Bounds on CH₂⁶⁺ (line with spacings R and 2R, R = 1 bohr) carried over from other molecules

Two electrons move in the continuum around fixed nuclei: H(1), C and H(2) lie on a line in that order, with spacings R and 2R, where R = 1. In atomic units Ĥ = h₁ + h₂ + 1/r₁₂, with h = −∇²/2 − 1/r_H(1) − 6/r_C − 1/r_H(2). Energies omit the nuclear repulsion, 6/1 + 6/2 + 1/3 ≈ 9.333. The point group is C∞v, of whose rotations about the z axis only multiples of 45° are used to sort the states. How well do certified results for other charges and sizes bound the energy E of its lowest singlet and triplet, with no new integral?

Bounds are rounded outwards (lower ones down, upper ones up), with L/κ and its weighted sum rounded down. Percentages come from the printed numbers.

Let another molecule have the certified lower bound L, and fit on some of these centres when enlarged κ times. Scaling gives κT − ΣZ/r + 1/r₁₂ ≥ L/κ with its charges Z, where T is the kinetic energy. From a library of solved molecules of comparable charge and size, a linear program picks some, with weights w that use no more repulsion than Ĥ has (Σw ≤ 1), and leave a share t = 1 − Σwκ ≥ 0 of T. If charges totalling z are missing once w is rounded down, they and tT are bounded like a hydrogenic atom, which costs z²/t for singlets and 5z²/(8t) for triplets. Then E is at least Σ wL/κ less that cost. Each row names a molecule, its charges and the centres that it is put on, and κ is the first two centres' distance here over that in the molecule (rounded up if irrational). The linear program is run with molecules of up to two and then three centres, and a run is left out if it closes under a tenth of the remaining gap to the direct upper bound below.

singlets of diatomics | L | κ | Z at H(1) | Z at C | Z at H(2) | L/κ | w
BHe⁵⁺ (5, 2) on C, H(1) | −25.252 | 1/1.25 = 0.8 | 2 | 5 | 0 | −31.565 | 0.5
BLi⁶⁺ (5, 3) on C, H(2) | −24.434 | 2/2.5 = 0.8 | 0 | 5 | 3 | −30.543 | 0.0625
CH⁵⁺ (6, 1) on C, H(2) | −33.407 | 2/2 = 1 | 0 | 6 | 1 | −33.407 | 0.25
FLi¹⁰⁺ (9, 3) on C, H(2) | −80.335 | 2/1.25 = 1.6 | 0 | 9 | 3 | −50.210 | 0.1875
weighted sum |  | 1 | 1 | 6 | 1 | −35.4576 | 1

No charge is missing, so E ≥ −35.4576. From above, the library's best singlet trial function for this shape, that of BH₂⁵⁺ (1, 5, 1) on H(1), C, H(2), with κ = 1, has T ≤ 22.016, 1/r₁₂ ≤ 2.813 and Σ1/r ≥ 2.019 at H(1), 9.370 at C and 0.996 at H(2), so E ≤ 22.016 + (2.813 − 2.019 − 6·9.370 − 0.996) ≤ −34.406.

triplets of diatomics | L | κ | Z at H(1) | Z at C | Z at H(2) | L/κ | w
BH⁴⁺ (5, 1) on C, H(1) | −16.707 | 1/1.25 = 0.8 | 1 | 5 | 0 | −20.884 | 0.25
BHe⁵⁺ (5, 2) on C, H(1) | −19.284 | 1/1.25 = 0.8 | 2 | 5 | 0 | −24.105 | 0.375
BHe⁵⁺ (5, 2) on C, H(2) | −17.010 | 2/2.5 = 0.8 | 0 | 5 | 2 | −21.263 | 0.125
FLi¹⁰⁺ (9, 3) on C, H(2) | −55.059 | 2/1.25 = 1.6 | 0 | 9 | 3 | −34.412 | 0.25
weighted sum |  | 1 | 1 | 6 | 1 | −25.5213 | 1

No charge is missing, so E ≥ −25.5213.

triplets of up to three centres | L | κ | Z at H(1) | Z at C | Z at H(2) | L/κ | w
BHeH⁶⁺ (1, 5, 2) on H(1), C, H(2) | −19.089 | 1/1 = 1 | 1 | 5 | 2 | −19.089 | 0.2
NeHe¹⁰⁺ (10, 2) on C, H(2) | −64.282 | 2/1.25 = 1.6 | 0 | 10 | 2 | −40.177 | 0.2
BH⁴⁺ (5, 1) on C, H(1) | −16.707 | 1/1.25 = 0.8 | 1 | 5 | 0 | −20.884 | 0.2
BHe⁵⁺ (5, 2) on C, H(1) | −19.284 | 1/1.25 = 0.8 | 2 | 5 | 0 | −24.105 | 0.3
BHe⁵⁺ (5, 2) on C, H(2) | −17.010 | 2/2.5 = 0.8 | 0 | 5 | 2 | −21.263 | 0.1
weighted sum |  | 1 | 1 | 6 | 1 | −25.3878 | 1

No charge is missing, so E ≥ −25.3878. From above, the library's best triplet trial function for this shape, that of BH₂⁵⁺ (1, 5, 1) on H(1), C, H(2), with κ = 1, has T ≤ 15.441, 1/r₁₂ ≤ 1.027 and Σ1/r ≥ 2.689 at H(1), 6.170 at C and 0.875 at H(2), so E ≤ 15.441 + (1.027 − 2.689 − 6·6.170 − 0.875) ≤ −24.116.

Solving this system directly shows the losses. In brackets is each bound's distance from the direct upper bound, relative to the ionization energy (the ion's ground energy, from a separate trial function, less this level's upper bound: −19.501 + 35.409 = 15.908 for ¹Σ⁺, −19.501 + 24.708 = 5.207 for ³Σ⁺):

spin | direct enclosure | direct, without electron repulsion | carried lower bounds | carried upper bound
singlet | [−35.4094575, −35.4094398] | −39.006 (23%) | −35.4576 (0.30%) | −34.406 (6.3%)
triplet | [−24.70929, −24.70807] | −25.945 (24%) | −25.5213 (16%), −25.3878 (13%) | −24.116 (11%)

The carried bounds alone put the triplet at least 9.0182 above the singlet.